The Ising ferromagnet in a field on the hyperhoneycomb lattice, from its Lee–Yang zeros

The infinite hyperhoneycomb lattice has sites A, B, C and D in each cell (r₁,r₂,r₃). The bonds are A–B, A–B(0,−1,0), A–D(0,0,−1), B–C, C–D, C–D(−1,0,0) and their translates, where a bare letter means cell 0. Relative to all spins up, each bond of unlike spins has weight u = e^(−2βJ) = 1/4, and each down spin z = e^(−2βh) = 1/3. Bound p = lim (ln Z)/N per site.

Bounds are rounded outwards (lower ones down, upper ones up), and the table's gaps come from the printed numbers.

By Lee and Yang all zeros lie at z = e^(iθ), so p is the mean of g(x) = ½ ln(4/9 + (1/3)x) over x = 2 − 2cos θ in [0, 4], and g's derivatives alternate in sign. The cluster expansion p = Σ bₖzᵏ gives cₖ = ⟨cos kθ⟩ = −k bₖ, and then ⟨x⟩ = 2 − 2c₁, ⟨x²⟩ = 6 − 8c₁ + 2c₂, and so on.

A cell has four sites of coordination 3, six bonds, no triangles and no four-rings. Expanding the density of down spins on Weitz's tree of self-avoiding walks gives:
b₁ = u³, so c₁ = −1/64
b₂ = (3/2)u⁴ − 2u⁶, so c₂ = −11/1024
b₃ = 3u⁵ − 9u⁷ + (19/3)u⁹, so c₃ ≈ −0.007214
b₄ = 7u⁶ − (135/4)u⁸ + 51u¹⁰ − (49/2)u¹², so c₄ ≈ −0.004965
b₅ = 18u⁷ − 121u⁹ + 288u¹¹ − 291u¹³ + (531/5)u¹⁵, so c₅ ≈ −0.003507
b₆ = (99/2)u⁸ − 429u¹⁰ + (2821/2)u¹² − 2220u¹⁴ + (3369/2)u¹⁶ − (1487/3)u¹⁸, so c₆ ≈ −0.002534
The next cₖ are about −0.00187, −0.00140, −0.00106, −0.000815, −0.000637, −0.000505, −0.000404, −0.000325.

For k = 0, 1, …, the moments mₖ = ⟨xᵏ⟩ begin 1, 65/32, 3125/512, 2667875/131072, then about 71.2539, 256.541. The means of (4 − x)xᵏ begin 63/32, 1035/512, 532125/131072, then about 10.1632, 28.4744. These means, and the rules and series below, use the unrounded cₖ.

A Gauss, Radau or Lobatto rule replaces the spectrum by a few weighted nodes with the same moments up to order K, fixing none, one or both ends of x's range as nodes. The others are the roots of a polynomial that is orthogonal under the weight which vanishes at those ends. The rule integrates a Hermite interpolant of g, whose remainder has one sign, so rules with a node at 0 give lower bounds and the others upper bounds.
K = 1: Lobatto gives (63/128) g(0) + (65/128) g(4) ≈ −0.200 + 0.146, so p ≥ −0.054.
   Gauss gives g(65/32), so p ≤ 0.058.
K = 2: Radau gives (81/250) g(0) + (169/250) g(625/208) ≈ −0.1314 + 0.1247, so p ≥ −0.007.
   Radau gives (49/74) g(115/112) + (25/74) g(4) ≈ −0.079 + 0.097, so p ≤ 0.018.
K = 3: Lobatto gives 0.24055 g(0) + 0.50538 g(2.0083) + 0.25407 g(4) ≈ −0.09753 + 0.02725 + 0.07309, so p ≥ 0.0028.
   Gauss, from the roots of 4096x² − 16480x + 8475, gives 0.49306 g(0.60533) + 0.50694 g(3.4181) ≈ −0.1076 + 0.1166, so p ≤ 0.0090.
K = 4: Radau, from the roots of 1388544x² − 6957440x + 6991775, gives 0.19086 g(0) + 0.40272 g(1.3912) + 0.40642 g(3.6194) ≈ −0.07739 − 0.01939 + 0.10187, so p ≥ 0.0050.
   Radau, from the roots of 3682304x² − 11125120x + 3829775, gives 0.39174 g(0.39620) + 0.4051 g(2.625) + 0.20316 g(4) ≈ −0.10788 + 0.05615 + 0.05845, so p ≤ 0.0068.
K = 5: Lobatto, from the roots of x² − 4.0121x + 3.0300, gives 0.1580 g(0) + 0.33416 g(1.009) + 0.33839 g(3.0032) + 0.16946 g(4) ≈ −0.06406 − 0.04135 + 0.06234 + 0.04875, so p ≥ 0.00568.
   Gauss, from the roots of 43188224x³ − 259983360x² + 392826000x − 90180125, gives 0.32438 g(0.27854) + 0.3370 g(2.008) + 0.33865 g(3.7331) ≈ −0.10075 + 0.01816 + 0.08873, so p ≤ 0.00614.

Gaps are relative to the last row's midpoint, p ≈ 0.00591, and some odd K are skipped.
K | p ≥ | p ≤ | gap/p
6 | 0.00584 | 0.00598 | 2.4%
7 | 0.005894 | 0.005932 | 0.64%
8 | 0.005907 | 0.005919 | 0.20%
10 | 0.0059126 | 0.0059137 | 0.019%
12 | 0.005913076 | 0.005913172 | 0.0016%
14 | 0.0059131191 | 0.0059131284 | 0.00016%
These rules and 14 exact moments took 0.8 s. Up to K = 2 the lower rules don't beat the trivial p ≥ 0. The cluster expansion begins with about 0.005208333 + 0.0005967882 + 8.905670×10⁻⁵ + 1.532318×10⁻⁵ ≈ 0.005910. Over a range of z, until the bounds grow wide, K = 8 gives:
z | p ≥ | p ≤
1/10 | 0.001618 | 0.001619
1/4 | 0.004284 | 0.004286
1/3 | 0.005907 | 0.005919
1/2 | 0.00935 | 0.00978

The magnetization is M = ⟨(8/9)/(4/9 + (1/3)x)⟩. That function's derivatives have the opposite signs, so the K = 14 rules swap sides and give 0.98650102 ≤ M ≤ 0.98650130. Using only |cₖ| ≤ 1 beyond order 14 would leave a gap of 1.4×10⁻⁸ in p, 1.5 times the one in the row K = 14.